100 spins with all-to-all anisotropic exchange: bounds from sums of squares

100 spins ½ in a fully symmetric state have antiferromagnetic couplings along x and ferromagnetic ones along y, in a field (0, 0, 150). On the 101 states of S = 50, with [S_x, S_y] = iS_z,
H = S_x² − 2 S_y² − 150 S_z.
Bound the lowest eigenvalue E.

Bounds are rounded outwards (lower ones down, upper ones up). Gaps and percentages come from the printed numbers, unless stated otherwise.

A coherent state along the unit vector n has ⟨S_x²⟩ = 2475 n_x² + 25, so ⟨H⟩ = 2475 n_x² − 4950 n_y² − 7500 n_z − 25. At n = (0, 0.65, √0.5775), E ≤ −7815.8. At the unrounded minimum the curvatures of ⟨H⟩/S are 84.36 and 297.0, so harmonic fluctuations would lower its −7815.91 by (√297.0 − √84.36)²/4, to −7832.11 (uncertified). With m the projection on the unrounded best n, the states m = 49 and 48 lie 191 and 380 above m = 50, and |⟨50|H|48⟩| ≈ 75.6. Mixing m ≥ 48 gives E ≤ −7830.42, m ≥ 46 gives E ≤ −7832.39, m ≥ 42 gives E ≤ −7832.90 and m ≥ 34 gives E ≤ −7832.94.

Berezin–Lieb. H is an integral over coherent-state projectors, which resolve the identity, of a function found by S_x → 51 n_x and S_x² → 51·51.5 n_x² − 25.5. So E is at least that function's minimum on the sphere. The function is 2626.5 n_x² − 5253 n_y² − 7650 n_z + 25.5. Adding 5253 (n² − 1) and completing squares, E ≥ 25.5 − 5253 − 3825²/5253 ≥ −8012.7.

Real squares. Adding 2 times the Casimir S_x² + S_y² + S_z² = 2550 gives H + 5100 = 3 S_x² + 2 S_z² − 150 S_z. Completing each square, E ≥ −5100 − 75²/2 ≥ −7912.5. Equality would need the sharp values S_x = 0 and S_z = 37.5, against ΔS_x ΔS_y ≥ |⟨S_z⟩|/2 = 18.75.

Complex squares are positive too, and bring in the commutators:
A = 3.001 S_x + 0.05 iS_y, A†A = 9.006001 S_x² + 0.0025 S_y² − 0.15005 S_z,
B = 2.001 S_z − 74.975, B†B = 4.004001 S_z² − 300.04995 S_z + 5621.250625.
With 2.001 times the Casimir,
H + 5102.55 = 3.001 S_x² + 0.001 S_y² + 2.001 S_z² − 150 S_z = A†A/3.001 + B†B/2.001 + r S_y² − 74.975²/2.001,
where r = 0.001 − 0.05²/3.001 ≈ 0.00017 > 0. So E ≥ −5102.55 − 74.975²/2.001 ≥ −7911.78.

Diagonalization gives E ≤ −7832.953, which is about 17.0 below the best coherent state's −7815.91. Gaps are shares of that 17.0. The ground state's unrounded moments give ⟨A†A/3.001⟩ ≈ 37, ⟨B†B/2.001⟩ ≈ 41 and ⟨r S_y²⟩ ≈ 0.18. The harmonic estimate is too high by 5.0%. The best sums of squares of polynomials of degree d in the spin give these bounds, beside the (uncertified) moments of their dual solutions. Each row has its own certificate, which isn't printed, so d = 1 can beat the rounded squares above.
d | operators | E ≥ | gap | ⟨S_x²⟩ | ⟨S_y²⟩ | ⟨S_z²⟩ | ⟨S_z⟩ | time
1 | 4 | −7911.580 | 463% | 0.31 | 1145.49 | 1404.20 | 37.47 | 20 ms
2 | 9 | −7835.608 | 16% | 11.36 | 1047.40 | 1491.25 | 38.35 | 50 ms
3 | 16 | −7833.328 | 2.2% | 12.50 | 1051.87 | 1485.63 | 38.28 | 0.2 s
4 | 25 | −7833.031 | 0.46% | 12.73 | 1053.50 | 1483.77 | 38.26 | 0.5 s
exact | – | −7832.954 | – | 12.81 | 1054.19 | 1483.00 | 38.25 | –

For other spins, with the linear terms multiplied by S/50, the energy, that scale and each method's gap are below. The row S = 50 uses the figures above, and the others unrounded ones.
S | E ≤ | scale | Berezin–Lieb | real squares | d = 1 | d = 2
25/2 | −497.0 | 7.72 | 566% | 210% | 199% | 5.1%
25 | −1964.9 | 9.95 | 904% | 384% | 375% | 21%
50 | −7832.9 | 17.0 | 1057% | 468% | 463% | 16%
100 | −31289.3 | 32.8 | 1090% | 489% | 486% | 7.9%